The hyperfine ground state of a trapped electron with 70 nuclei

A spin 1/2, S₁, has H = Σ A S₁·I (model values, MHz) with 6 × ³⁹K (I = 3/2, A = 60), 8 × ³⁹K (I = 3/2, A = 24), 8 × ³⁹K (I = 3/2, A = 20), 12 × ¹⁹F (I = 1/2, A = 10), 12 × ³⁹K (I = 3/2, A = 4) and 24 × ³⁹K (I = 3/2, A = 3). Bound the lowest energy E₀.

Bounds are rounded outwards (lower ones down, upper ones up), term by term in the sums for δ. Errors come from the printed bounds.

E₀ is at least the sum of the minima of H's parts, and for spins a ≤ b a dot product lies between −a(b+1) and ab. Nucleus by nucleus, E₀ ≥ −6×60×(1/2)×(3/2 + 1) − 8×24×(1/2)×(3/2 + 1) − 8×20×(1/2)×(3/2 + 1) − 12×10×(1/2)×(1/2 + 1) − 12×4×(1/2)×(3/2 + 1) − 24×3×(1/2)×(3/2 + 1) = −1130.

Call the groups' total spins S₂ to S₇. A star of bonds has no sign problem, so by Perron–Frobenius the ground state has each at its largest size, K = 6×3/2 = 9 for S₂, 8×3/2 = 12 for S₃, 8×3/2 = 12 for S₄, 12×1/2 = 6 for S₅, 12×3/2 = 18 for S₆ and 24×3/2 = 36 for S₇. Lieb–Mattis gives its total spin, S = |9 + 12 + 12 + 6 + 18 + 36 − 1/2| = 185/2. The collinear state gives E₀ ≤ −(1/2)×(60×9 + 24×12 + 20×12 + 10×6 + 4×18 + 3×36) = −654, and group by group E₀ ≥ −60×(1/2)×(9 + 1) − 24×(1/2)×(12 + 1) − 20×(1/2)×(12 + 1) − 10×(1/2)×(6 + 1) − 4×(1/2)×(18 + 1) − 3×(1/2)×(36 + 1) = −714.5.

Slice the couplings into nested layers, each with one coupling to a sum of spins S(…):
  36 S₁·S₂ ≥ −36×(1/2)×(9 + 1) = −180
  4 S₁·S(2,3) ≥ −4×(1/2)×(21 + 1) = −44
  10 S₁·S(2,3,4) ≥ −10×(1/2)×(33 + 1) = −170
  6 S₁·S(2,3,4,5) ≥ −6×(1/2)×(39 + 1) = −120
  S₁·S(2…6) ≥ −1×(1/2)×(57 + 1) = −29
  3 S₁·S(2…7) ≥ −3×(1/2)×(93 + 1) = −141
So E₀ ≥ −684.

For spin 1/2 and A > 0 the ground state has every group up and the central spin down, mixed with single flip-flops. Its energy is −ΣAK/2 − δ, where the secular equation reads δ = Σ A²K/(2ΣAK + 2δ − A). Here 2ΣAK = 2616 and A²K = 60²×9 = 32400, 24²×12 = 6912, 20²×12 = 4800, 10²×6 = 600, 4²×18 = 288, 3²×36 = 324. The right side falls with δ, so upper and lower bounds alternate, starting from half the largest A:
  δ ≤ 30 gives δ ≥ 32400/2616 + 6912/2652 + 4800/2656 + 600/2666 + 288/2672 + 324/2673 ≥ 12.38 + 2.6 + 1.8 + 0.22 + 0.1 + 0.12 = 17.22
  δ ≥ 17.22 gives δ ≤ 32400/2590.44 + 6912/2626.44 + 4800/2630.44 + 600/2640.44 + 288/2646.44 + 324/2647.44 ≤ 12.51 + 2.64 + 1.83 + 0.23 + 0.11 + 0.13 = 17.45
  δ ≤ 17.45 gives δ ≥ 32400/2590.9 + 6912/2626.9 + 4800/2630.9 + 600/2640.9 + 288/2646.9 + 324/2647.9 ≥ 12.505 + 2.631 + 1.824 + 0.227 + 0.108 + 0.122 = 17.417
  δ ≥ 17.417 gives δ ≤ 32400/2590.834 + 6912/2626.834 + 4800/2630.834 + 600/2640.834 + 288/2646.834 + 324/2647.834 ≤ 12.506 + 2.632 + 1.825 + 0.228 + 0.109 + 0.123 = 17.423
So E₀ ≥ −(2616/4 + 17.423) = −671.423, and E₀ ≤ −671.417.

From above, couple spins of sizes a and b to c (a ⊗ b → c), step by step. In a coupled state Sᵢ acts as gᵢS(X) (projection theorem), with g = 1 at first. Joining X to Y adds the energy G times the product S(X)·S(Y), where G = Σ A gᵢgⱼ over the bonds between them:
  Align S(2,3,4) to 33: g = 3/11 for spin 9 and 4/11 for spin 12.
  Align S(5,6,7) to 60: g = 1/10 for spin 6, 3/10 for spin 18 and 3/5 for spin 36.
  S₁ with S(2,3,4), 1/2 ⊗ 33 → 65/2: product (1088.75 − 0.75 − 1122)/2 = −17, G = 60×(3/11) + 24×(4/11) + 20×(4/11) = 356/11, energy −6052/11; g scales by (0.75 − 17)/1088.75 = −1/67 and 68/67.
  S(1,2,3,4) with S(5,6,7), 65/2 ⊗ 60 → 185/2: product (8648.75 − 1088.75 − 3660)/2 = 1950, G = 10×(−1/67)×(1/10) + 4×(−1/67)×(3/10) + 3×(−1/67)×(3/5) = −4/67, energy −7800/67.
So E₀ ≤ −6052/11 − 7800/67 < −666.59, with S = 185/2.

Diagonalizing 7 states certifies −671.4198 ≤ E₀ ≤ −671.4197 MHz. Measured from the upper end, and relative to the 17.4197 that it gains below the collinear state, the errors are 2633% for nuclei, 247% for groups, 72% for layers, 0.019% for δ's lower bound on E₀ and 28% for the coupled state. At total Sᶻ = 185/2, ⟨Sᶻ⟩ ≈ −0.487 for S₁, 8.990 for S₂, 11.998 for S₃, 11.999 for S₄, 6.000 for S₅, 18.000 for S₆ and 36.000 for S₇.